Five spin-½ electrons on Haldane's sphere at 2l = 11 with Coulomb repulsion in graphene's n = 1 level, total spin 1/2

N = 5 spin-½ electrons share the 12 orbitals of one Landau level on a sphere, a finite shell with l = 11/2. That is one flux quantum below the value 2l = 3 N − 3 of Laughlin's ν = 1/3 state. With n_m the number of pairs of angular momentum 2l − m (spin triplets for odd m, singlets otherwise), and Haldane's pseudopotentials V_m as coefficients,
H = 0.8111 n₀ + 0.5896 n₁ + 0.4646 n₂ + 0.3697 n₃ + 0.3252 n₄ + 0.2977 n₅ + 0.2791 n₆ + 0.2661 n₇ + 0.2569 n₈ + 0.2506 n₉ + 0.2466 n₁₀ + 0.2447 n₁₁.
These are the rounded values for 1/r (in units of e²/εℓ) in graphene's n = 1 level (equal parts of n = 0 and n = 1), with r the chord in magnetic lengths ℓ and radius √5. There is no neutralizing background. Bound the lowest energy E with total spin S = 1/2.

Bounds are rounded outwards (lower ones down, upper ones up), and the certificate's constant down. Gaps come from the printed numbers, and the shares of the excess are rounded to sum to 100%.

The 12 numbers n_m ≥ 0 sum to 10, of which S(S + 1)/2 + 3N(N − 2)/8 = 6 are triplets. Spread evenly over the pair states they give 4.350, the mean energy of all 8,580 states with S = S_z = 1/2. The best S = 1/2 vector in 783 occupation states (40 ms) gives E ≤ 3.393. Gaps to the upper bound are given as shares of the 0.957 gained below that mean.

Minimizing ⟨H⟩ over mean n_m, under conditions that every state obeys, bounds E from below. The rank-k density multipole has the square G_k = 5 + 2 Σ R_k(m) n_m ≥ 0, where the 6j symbol in R_k(m) = 12(−1)^m{11/2 11/2 11−m; 11/2 11/2 k} makes it a polynomial in x = (11 − m)(12 − m)/71.5 − 1: R₁ = x, R₂ = (429 x² + 6 x − 143)/280. The spin density gives G′_k = 15 + 2 (Σ_triplet − 3 Σ_singlet) R_k n_m ≥ 0.
With G₁ alone, the minimum 3.231 has n₃ ≈ 2.01, n₄ = 4 and n₅ ≈ 3.99, where R₁ ≈ 0.007, −0.217, −0.413 and G₁ = 0.
With G₁ and G₂ alone, the minimum 3.301 has n₃ ≈ 4.07, n₄ = 4, n₅ ≈ 0.466 and n₁₁ = 119/81, where R₂ ≈ −0.510, −0.443, −0.259, 1.000 and G₁ = G₂ = 0.
Each row gives the bound, and the multipole that its minimum violates most (relative to its constant term), both from unrounded n_m.
conditions | E ≥ | gap | worst multipole | time
G_k, k ≤ 1 | 3.231 | 17% | G₂ = −2.7 | <1 ms
G_k, k ≤ 2 | 3.301 | 9.6% | all ≥ 0 | <1 ms
all G_k, G′_k | 3.301 | 9.6% | all ≥ 0 | 5 ms
Onsager's choice, subtracting the potential's own multipole expansion, gives 3.185 (gap 22%).

A rounded certificate for the full linear program subtracts
0.102 G₁ + 0.026 G₂ + 0.003 (triplets − 6)
from H, leaving the constant −0.62200 and pair energies ≥ 0.39181. So E ≥ 10·0.39181 − 0.62200 ≥ 3.296. The best trial state's excess of 0.097 over that sits, by unrounded values, in n₂ (54%), G₂ (26%), n₈ (5%) and n₆ (4%), with the other 11% in smaller terms. The unrounded certificate, which isn't printed, proves the stronger 3.301.

For cubic O, O†O + OO† has no three-body part, so it constrains the n_m too. Its positivity for O = a†a†a† (T1: 28 blocks up to 4×4, 30 ms) leaves the bound as it is. Adding O = a†a†a (T2: 33 blocks up to 12×12, 80 ms) gives 3.338 (gap 5.7%). In all, 3.338 ≤ E ≤ 3.393, with the lower bound from the run with T2, whose own certificate isn't printed.

The mean n_m for m ≤ 9 at each optimum, and the structure factor from all the unrounded n_m (uncertified):
m | x | spread evenly | linear program | + T1, T2 | best trial
0 | 0.85 | 1.18 | 0 | 0.00 | 0.0002
1 | 0.54 | 1.91 | 0 | 0.00 | 0.01
2 | 0.26 | 0.97 | 0 | 0.31 | 1.25
3 | 0.01 | 1.55 | 4.07 | 4.91 | 3.75
4 | −0.22 | 0.77 | 4.00 | 1.94 | 1.04
5 | −0.41 | 1.18 | 0.47 | 0.41 | 1.27
6 | −0.58 | 0.56 | 0 | 0.65 | 0.66
7 | −0.72 | 0.82 | 0 | 0.00 | 0.54
8 | −0.83 | 0.36 | 0 | 0.50 | 0.65
9 | −0.92 | 0.45 | 0 | 0.48 | 0.36
G_k/5 for k = 1, …, 11, linear program: 0, 0, 0.88, 2.66, 0.15, 0.79, 0.19, 1.77, 0.56, 1.63, 0.42.
+ T1, T2: 0.00, 0.12, 0.84, 2.15, 0.96, 0.48, 0.41, 0.75, 1.03, 1.11, 1.09.
Best trial: 0.004, 0.19, 0.94, 1.63, 1.22, 0.82, 0.68, 0.71, 0.84, 0.95, 1.08.

The same conditions, spin by spin:
S | E ≥ | E ≤
1/2 | 3.338 | 3.393
3/2 | 3.330 | 3.401
5/2 | 3.329 | 3.435
No spin is excluded for the ground state. A Zeeman term −B S_z forces S = 5/2 when B > 0.105.